O(4) quantum rotors on the body-centred tetragonal lattice

Each site of the infinite body-centred tetragonal lattice (square layers, each site above the centre of a square) has a unit vector n with 4 components, whose squared angular momentum L² has levels l(l + 2). A site has 4 in-plane bonds and 8 interlayer bonds.
H = ½ Σ L_i² − (2/3) Σ_in-plane n_i·n_j − (4/3) Σ_interlayer n_i·n_j.
Bound the ground-state energy per site, e.

Bounds are rounded outwards (lower ones down, upper ones up). Gaps come from the printed bounds.

Write the coupling as −(20/3)n·γn, where the matrix γ has 0.05 on in-plane bonds and 0.1 on interlayer bonds. Then −1 ≤ γ ≤ 1, and dropping L² gives e ≥ −20/3. Next give each bond the share |γ_ij| of its ends' kinetic energy. Its ground state is rotation invariant, and there it is |γ_ij| times the pendulum L² − (40/3) cos θ, with cos θ = n_i·n_j, which is tridiagonal on the zonal harmonics C_l, since cos θ C_l = ((l + 2)C_(l+1) + l C_(l−1))/(2l + 2). Its off-diagonal entries are negative, so putting any positive numbers in place of the C_l bounds it by the least ratio of a row's value to its C_l. Successive ratios C_l/C_(l−1) = 0.519, 0.349, 0.245, 0.181, 0.163, 1, 1, … give at least −6.92. The shares add up to ½ per site, so e ≥ −3.460.

Completing a square gives L_i² ≥ div F_i − F_i² for any tangent field F_i. For a matrix B = b(γ), let F_i be the part of (Bn)_i tangent to the sphere, and s = n_i·(Bn)_i. Then L_i² ≥ 3(B_ii − s) + s² − (Bn)_i², and s² − 3s ≥ −9/4. What is left of H is a quadratic form in unit vectors, which its extreme eigenvalue bounds, so
e ≥ (3/2) tr b − 9/8 − ½ max(b² + (40/3)γ),
with the trace taken per site and the maximum over −1 ≤ γ ≤ 1. Closed walks, with steps u = 0.05 and v = 0.1, give tr γ² = 4u² + 8v² = 0.09, tr γ³ = 48uv² = 0.024, tr γ⁴ = 36u⁴ + 288u²v² + 216v⁴ = 0.029025, tr γ⁵ = 1440u³v² + 2880uv⁴ = 0.0162 and tr γ⁶ = 400u⁶ + 7200u⁴v² + 26640u²v⁴ + 8000v⁶ ≈ 0.0151, while tr γ = 0.
b = 3.07 − 2.17γ has tr b = 3.07 and b² + (40/3)γ = 9.4249 + (143/15000)γ + 4.7089γ² ≤ 14.144, so e ≥ −3.592.
b = 3.65 − 2γ − 1.44γ² has tr b = 3.5204 and b² + (40/3)γ = 13.3225 − (19/15)γ − 6.512γ² + 5.76γ³ + 2.0736γ⁴ ≤ 13.38, so e ≥ −2.535.
b = 3.65 − 1.86γ − 1.01γ² − 0.66γ³ has tr b = 3.54326 and b² + (40/3)γ = 13.3225 − (367/1500)γ − 3.9134γ² − 1.0608γ³ + 3.4753γ⁴ + 1.3332γ⁵ + 0.4356γ⁶ ≤ 13.348, so e ≥ −2.485.
The spherical model's b = √(40/3 − (40/3)γ) has tr b ≥ 3.5952 by Gauss quadrature, so e ≥ −2.399, which is the spin-wave energy less 9/8.

From above, independent rotors with |ψ|² = exp(κ cos θ) have ⟨cos θ⟩ = m(κ) = I₂(κ)/I₁(κ) and energy (3/8)κm − (20/3)m². At κ = 6.1, m = 0.7664 and e ≤ −2.162. The bound from a Jastrow state, |ψ|² = exp(−0.36 × potential energy), is only −0.310. If |ψ|² is the distribution of the directions of correlated Gaussian vectors, the bound is only −1.607.

The table collects the lower bounds, by the degree of b. Gaps to −2.162 are relative to the best trial state's |e|, 2.162.
method | e ≥ | gap | seconds
single bonds | −3.460 | 60% | –
degree 1 | −3.592 | 66% | 0.003
degree 2 | −2.535 | 17% | 0.004
degree 3 | −2.485 | 15% | 0.006
degree 5 | −2.418 | 12% | 0.01
degree 8 | −2.403 | 11% | 0.05
square root | −2.399 | 11% | 0.1
So −2.399 ≤ e ≤ −2.162. Second-order perturbation theory gives −(2 × 4/9 + 4 × 16/9)/12 ≈ −0.667, above a trial state. Spin waves give −20/3 + 3/2 × 3.595 ≈ −1.27, above a trial state.

With the coupling scaled, and the better lower bound's gap relative to the size of the upper bound:
factor | e ≥ (bonds) | e ≥ (square root) | e ≤ | state | gap
1/8 | −0.1109 | −0.0158 | −0.0099 | Jastrow | 60%
1/4 | −0.401 | −0.096 | −0.039 | Gaussian | 146%
1/2 | −1.264 | −0.646 | −0.462 | product | 40%
2 | −8.525 | −6.832 | −6.547 | product | 4.4%
4 | −19.60 | −17.01 | −16.65 | product | 2.2%
16 | −91.90 | −86.23 | −85.70 | product | 0.62%